Three electrons in a tilted lattice of five wells, in one dimension

Three electrons (ħ = m = 1) move in the continuum between hard walls at x = ±5, in the potential v(x) = −cos(πx) + 0.05x. They have the softened Coulomb repulsion w(r) = 1/√(r² + 0.25). E is the lowest doublet, and E′ the lowest quartet.

Bounds, including those on w, one-electron levels and Onsager's cost, are rounded outwards (lower ones down, upper ones up). Gaps come from the printed numbers.

The lowest one-electron levels are:
orbital | free wavenumber | energy to first order in v | certified at least
1 | (1/10)π | 0.049 + 0 | −0.106
2 | (1/5)π | 0.197 + 0 | 0.086
3 | (3/10)π | 0.444 + 0 | 0.295
4 | (2/5)π | 0.790 + 0 | 0.516
Dropping w gives E ≥ −2 × 0.106 + 0.086 = −0.126, and w ≥ w(10) ≥ 0.099 for each of three pairs raises that to 0.171.

Onsager: w is positive definite, so the three electrons with countercharges 0.6, 0.7 and 0.6 at −3.75, −0.5 and 2.75 have energy ≥ 0, self-terms included. In place of their repulsion, v gains 0.6w(|x + 3.75|) + 0.7w(|x + 0.5|) + 0.6w(|x − 2.75|), at a cost of ½(3 + 0.6² + 0.7² + 0.6²)w(0) + 0.84w(3.25) + 0.36w(6.5) ≤ 4.521. The new levels give E ≥ 2 × 0.971 + 1.174 − 4.521 = −1.405, worse than dropping w.

A preliminary trial state gives E ≤ 1.16. Bazley's inequality w ≥ P[P(w + c)⁻¹P]⁻¹P − c holds for any projection P and shift c > 0. If P keeps the orbital products with energy under the cutoff 1.16 + 3c, all others stay at or above 1.16, and a finite matrix gives the bound. Projected singly, the pairs in the orbitals (1,1,2), even or odd under exchange, would trade means for harmonic means:
pair | number | ⟨w⟩ | 1/⟨1/(w + 0.5)⟩ − 0.5
(1,1) even | 1 | 0.866 | 0.680
(1,2) odd | 1.5 | 0.550 − 0.214 ≈ 0.336 | 0.308
(1,2) even | 0.5 | 0.550 + 0.214 ≈ 0.764 | 0.576
First order is about −0.126 + 0.866 + 1.5 × 0.336 + 0.5 × 0.764 ≈ 1.626. The cutoff 2.66 keeps 58 doublets and gives 1.148. The best trial state's main configurations in the first eight orbitals have these uncertified weights.
orbitals | energy | in that matrix's lowest state | in the best trial state
(1,1,2) | −2 × 0.106 + 0.086 = −0.126 | 0.4361 | 0.4266
(1,1,3) | −2 × 0.106 + 0.295 = 0.083 | 0.1768 | 0.1746
(1,1,4) | −2 × 0.106 + 0.516 = 0.304 | 0.0832 | 0.0835
(1,2,3) | −0.106 + 0.086 + 0.295 = 0.275 | 0.0622 | 0.0616
(2,2,3) | 2 × 0.086 + 0.295 = 0.467 | 0.0583 | 0.0608
(1,3,4) | −0.106 + 0.295 + 0.516 = 0.705 | 0.0474 | 0.0489
(2,3,3) | 0.086 + 2 × 0.295 = 0.676 | 0.0476 | 0.0488
all others | – | 0.0884 | 0.0952

Rayleigh–Ritz gives upper bounds, and gaps are relative to w's effect, 1.28.
c | cutoff | states | lower | upper | gap | time
0.5 | 2.66 | 58 | 1.1482 | 1.1566 | 0.66% | 0.11 s
1.5 | 5.66 | 182 | 1.1532 | 1.1544 | 0.094% | 0.16 s
3 | 10.16 | 447 | 1.15386 | 1.15409 | 0.018% | 0.36 s
7 | 22.16 | 1493 | 1.154012 | 1.154034 | 0.0017% | 3.0 s
At the fixed cutoff 10.16, c = 0.15 gives 1.15330, c = 1.5 gives 1.15373, c = 3 gives 1.15386 and c = 3.3 gives only the omitted states' 10.16 − 3 × 3.3 = 0.26. Altogether 1.154012 ≤ E ≤ 1.154034.

The same method encloses the other state.
state | bound without w | main orbitals and weight | lower | upper | minus E
lowest quartet | 0.275 | (1,2,3), 84% | 1.2197044 | 1.2197076 | [0.0656704, 0.0656956]

Other repulsions give:
w | E | E′ − E
0.1/√(r² + 0.25) | [0.04386, 0.04391] | [0.33484, 0.33491]
0.25/√(r² + 0.25) | [0.27389, 0.27407] | [0.25470, 0.25489]
0.5/√(r² + 0.25) | [0.60782, 0.60814] | [0.16094, 0.16127]
1.5/√(r² + 0.25) | [1.61034, 1.61046] | [0.02842, 0.02856]